Bound states of a network with four attractive vertices and four leads

The wires are AB, AD, BC, BD, CF, CH, DE, DF, EG, GH of length 1. Half-infinite leads start at A, E, F and H. A continuous ψ has the energy ∫ψ′² + Σαψ(vertex)², with α = −3/2 at G; α = −1 at D; α = −1/2 at F and H; α = 0 at A, B, C and E. Count the levels λ = −κ² below the continuum, and bound them.

Bounds on λ and κ are rounded outwards (lower ones down, upper ones up), and for the supersolution κ coth κℓ is rounded down and κ/sinh κℓ up. Percentages and factors come from the printed bounds, and are rounded up.

For given vertex values, named after the vertices, the least energy is approached with ψ linear on the wires and nearly constant on the leads:

2A² + 3B² + 3C² + 3D² + 2E² + 3F²/2 + G²/2 + 3H²/2 − 2AB − 2AD − 2BC − 2BD − 2CF − 2CH − 2DE − 2DF − 2EG − 2GH
= 2(A − B/2 − D/2)² + (5/2)(B − 2C/5 − 3D/5)² + 2(E − D/2 − G/2)² + (3/2)(F − 2C/3 − 2D/3)² + (29/15)(C − 19D/29 − 15H/29)² − (23/58)(D + 29G/23 + 38H/23)² + (29/46)(G − 8H/29)² + (117/58)H².

With one negative square, there is exactly one negative level.

Cutting every wire at its midpoint lowers all levels, and forcing ψ = 0 at a vertex's neighbours raises the lowest. Either way, each attractive vertex is left at the centre of a star, whose κ solves one equation.

vertex | cut star | pinned star
D | κ[4 tanh(κ/2)] = 1, κ ≤ 0.723 | unbound: Σ1/ℓ = 4 ≥ 1
F, H | κ[1 + 2 tanh(κ/2)] = 1/2, κ ≤ 0.367 | unbound: Σ1/ℓ = 2 ≥ 1/2
G | κ[2 tanh(κ/2)] = 3/2, κ ≤ 1.307 | unbound: Σ1/ℓ = 2 ≥ 3/2

So λ₁ ≥ −1.71. No pinned star binds, though the network does.

For given vertex values, the least energy plus κ²∫ψ² is a quadratic form. Its matrix Q has the diagonal α + κ×(leads) + Σκ coth κℓ and the off-diagonals −κ/sinh κℓ. At κ = 0.67, (κ coth κℓ, κ/sinh κℓ) is (1.145, 0.929) for ℓ = 1. Rounded down and applied to (7, 9, 13, 13, 23, 10, 60, 28), Q gives

A: 2.960×7 − 0.929×(9 + 13) = 0.282
B: 3.435×9 − 0.929×(7 + 13 + 13) = 0.258
C: 3.435×13 − 0.929×(9 + 10 + 28) = 0.992
D: 3.580×13 − 0.929×(7 + 9 + 23 + 10) = 1.019
E: 2.960×23 − 0.929×(13 + 60) = 0.263
F: 2.460×10 − 0.929×(13 + 13) = 0.446
G: 0.790×60 − 0.929×(23 + 28) = 0.021
H: 2.460×28 − 0.929×(13 + 60) = 1.063

Such a positive vector with no negative row (a supersolution) makes Q positive semidefinite, so λ₁ ≥ −0.4489. In general Q has one negative pivot for each level below −κ². Take the pivots from A to H.

At κ = 0.661 they are 2.94, 3.13, 3.15, 2.75, 2.63, 1.73, 0.445, 0.0035, and at 0.66 the negative one is H's −0.0068, so −0.4370 ≤ λ₁ ≤ −0.4356.

Against that upper bound, κ² of the deepest cut star overstates the binding energy by at most a factor of 4.0, and the supersolution, with κ set just above the numerical ground state's, overstates it by at most 3.1%.

With R the inverse of the zero-energy form's matrix, changing one α by −1/Rᵥᵥ makes that form singular, and a level passes through zero.

vertex | α | Rᵥᵥ | the count becomes
A | 0 | 28/13 | 2 for α < −13/28 ≈ −0.464
B | 0 | 190/117 | 2 for α < −117/190 ≈ −0.616
C | 0 | 97/117 | 2 for α < −117/97 ≈ −1.21
D | −1 | 232/117 | 2 for α < −349/232 ≈ −1.50
E | 0 | 31/117 | 2 for α < −117/31 ≈ −3.77
F | −1/2 | 34/13 | 2 for α < −15/17 ≈ −0.882
G | −3/2 | 190/117 | 2 for α < −201/95 ≈ −2.12
H | −1/2 | 58/117 | 2 for α < −73/29 ≈ −2.52